Mean-field theory and entanglement in the XYZ model on an open chain of four sites

Each site has a spin ½ with Pauli matrices X, Y, Z, and a string is a product of these. Is the lowest energy of a product of single-site states also a lower bound on the lowest eigenvalue E₀?
  (a) H = −2X₁X₂ − 3X₂X₃ − 2X₃X₄ − 2Y₁Y₂ − 2Y₂Y₃ − 2Y₃Y₄ + 2Z₁Z₂ + 2Z₂Z₃ + 2Z₃Z₄
  (b) H = −2X₁X₂ − 2X₂X₃ − 2X₃X₄ − Y₁Y₂ − Y₂Y₃ − Y₃Y₄ + 2Z₁Z₂ + 2Z₂Z₃ + 2Z₃Z₄

Bounds are rounded outwards (lower ones down, upper ones up). Percentages come from the rounded numbers as printed.

(a) Such a product, with Bloch vectors (xᵢ, yᵢ, zᵢ), has the energy E = −2x₁x₂ − 3x₂x₃ − 2x₃x₄ − 2y₁y₂ − 2y₂y₃ − 2y₃y₄ + 2z₁z₂ + 2z₂z₃ + 2z₃z₄. Each vector has length at most 1, so with one Lagrange multiplier for each site,
  L = 2(x₁² + y₁² + z₁²) + 5(x₂² + y₂² + z₂²) + 5(x₃² + y₃² + z₃²) + 2(x₄² + y₄² + z₄²) ≤ 14,
and completing the squares gives
  2E + L = 2(x₁ − x₂)² + 3(x₂ − x₃)² + 2(x₃ − x₄)² + 2(y₁ − y₂)² + 2(−y₃ + y₄)² + 2(z₁ + z₂)² + 2(z₃ + z₄)² + (1/3)(3y₂ − 2y₃)² + (5/3)y₃² + (1/3)(3z₂ + 2z₃)² + (5/3)z₃².
So every product of single-site states, and every mixture of them, has E ≥ −7.

Now allow entanglement, and take these blocks side by side (unnormalized, with Z = 1 on ↑):
  |↑↓⟩ + |↓↑⟩ on sites 1 and 2, with ⟨X₂⟩ = ⟨Y₂⟩ = ⟨Z₂⟩ = 0, ⟨X₁X₂⟩ = ⟨Y₁Y₂⟩ = 1, ⟨Z₁Z₂⟩ = −1
  |↑↓⟩ + |↓↑⟩ on sites 3 and 4, with ⟨X₃⟩ = ⟨Y₃⟩ = ⟨Z₃⟩ = 0, ⟨X₃X₄⟩ = ⟨Y₃Y₄⟩ = 1, ⟨Z₃Z₄⟩ = −1
A term's mean is the product of its parts' means in the blocks. This gives ⟨H⟩ = −2 − 2 − 2 − 2 + 2·(−1) + 2·(−1) = −12. That is 71% deeper than the bound on products. So mean-field theory gives no lower bound, and every ground state is entangled.

On any set of mutually anticommuting strings P, Σ⟨P⟩² ≤ 1, because the operator Σ⟨P⟩P has the mean Σ⟨P⟩² and squares to that same number. These inequalities can be added with weights. The weighted sets
  3 × {X₂X₃, Z₁Z₂}
  3 × {X₂X₃, Y₁Y₂}
  3 × {X₁X₂, Z₂Z₃}
  1 × {X₃X₄, Z₂Z₃}
  2 × {X₃X₄, Y₂Y₃}
  3 × {Y₂Y₃, Z₃Z₄}
  2 × {X₂X₃, Y₃Y₄}
  1 × {Y₃Y₄, Z₂Z₃}
add up to 3⟨X₁X₂⟩² + 8⟨X₂X₃⟩² + 3⟨X₃X₄⟩² + 3⟨Y₁Y₂⟩² + 5⟨Y₂Y₃⟩² + 3⟨Y₃Y₄⟩² + 3⟨Z₁Z₂⟩² + 5⟨Z₂Z₃⟩² + 3⟨Z₃Z₄⟩² ≤ 18. By Cauchy–Schwarz, with each squared coupling divided by its coefficient in that sum,
  ⟨H⟩² ≤ 18·(4/3 + 9/8 + 4/3 + 4/3 + 4/5 + 4/3 + 4/3 + 4/5 + 4/3) = 3861/20,
so all states have ⟨H⟩ ≥ −13.8943.

Hence −13.8943 ≤ E₀ ≤ −12, a gap of 16% of the trial energy's depth below the spectrum's mean (at 0). Numerically (uncertified) E₀ ≈ −13.3147, so the upper bound has 69% of the slack.

(b) Here E = −2x₁x₂ − 2x₂x₃ − 2x₃x₄ − y₁y₂ − y₂y₃ − y₃y₄ + 2z₁z₂ + 2z₂z₃ + 2z₃z₄. With
  L = 2(x₁² + y₁² + z₁²) + 4(x₂² + y₂² + z₂²) + 4(x₃² + y₃² + z₃²) + 2(x₄² + y₄² + z₄²) ≤ 12,
we have
  2E + L = 2(x₁ − x₂)² + 2(x₂ − x₃)² + 2(x₃ − x₄)² + 2(z₁ + z₂)² + 2(z₂ + z₃)² + 2(z₃ + z₄)² + (1/2)(2y₁ − y₂)² + (1/2)(−y₃ + 2y₄)² + (1/14)(7y₂ − 2y₃)² + (45/14)y₃².
So every product of single-site states has E ≥ −6.

Now allow entanglement, and start from the state with X₁X₂ = X₃X₄ = 1, Z₁Z₂ = Z₃Z₄ = −1. With c = cos θ and s = sin θ, U = exp(iθG/2) has U†PU = cP + i·sPG if P anticommutes with G. Apply U in turn for
  G = X₁Y₂Z₃, c₁ = 24/25, s₁ = −7/25
  G = Z₁Y₂X₃, c₂ = 12/13, s₂ = 5/13
Only products of the fixed strings have nonzero means in the starting state, so ⟨X₁X₂⟩ = ⟨X₃X₄⟩ = c₁ = 24/25, ⟨X₂X₃⟩ = s₂ = 5/13, ⟨Y₁Y₂⟩ = ⟨Y₃Y₄⟩ = c₁c₂ = 288/325, ⟨Y₂Y₃⟩ = −s₁s₂ = 7/65, ⟨Z₁Z₂⟩ = ⟨Z₃Z₄⟩ = −c₂ = −12/13, ⟨Z₂Z₃⟩ = s₁ = −7/25. This gives ⟨H⟩ = −2·(24/25) − 2·(5/13) − 2·(24/25) − 288/325 − 7/65 − 288/325 + 2·(−12/13) + 2·(−7/25) + 2·(−12/13) = −3491/325 ≤ −10.7415. That is 79% deeper than the bound on products, so the ground state is entangled.

The weighted sets
  2 × {X₂X₃, Z₁Z₂}
  1 × {X₂X₃, Y₁Y₂}
  2 × {X₁X₂, Z₂Z₃}
  2 × {X₃X₄, Z₂Z₃}
  2 × {Y₂Y₃, Z₃Z₄}
  1 × {X₂X₃, Y₃Y₄}
add up to 2⟨X₁X₂⟩² + 4⟨X₂X₃⟩² + 2⟨X₃X₄⟩² + ⟨Y₁Y₂⟩² + 2⟨Y₂Y₃⟩² + ⟨Y₃Y₄⟩² + 2⟨Z₁Z₂⟩² + 4⟨Z₂Z₃⟩² + 2⟨Z₃Z₄⟩² ≤ 10. By Cauchy–Schwarz,
  ⟨H⟩² ≤ 10·(4/2 + 4/4 + 4/2 + 1 + 1/2 + 1 + 4/2 + 4/4 + 4/2) = 125,
so all states have ⟨H⟩ ≥ −5√5 ≥ −11.1804.

Hence −11.1804 ≤ E₀ ≤ −10.7415, a gap of 4.1% of the trial energy's depth below the spectrum's mean (at 0). Numerically E₀ ≈ −10.8487, so the lower bound has 76% of the slack.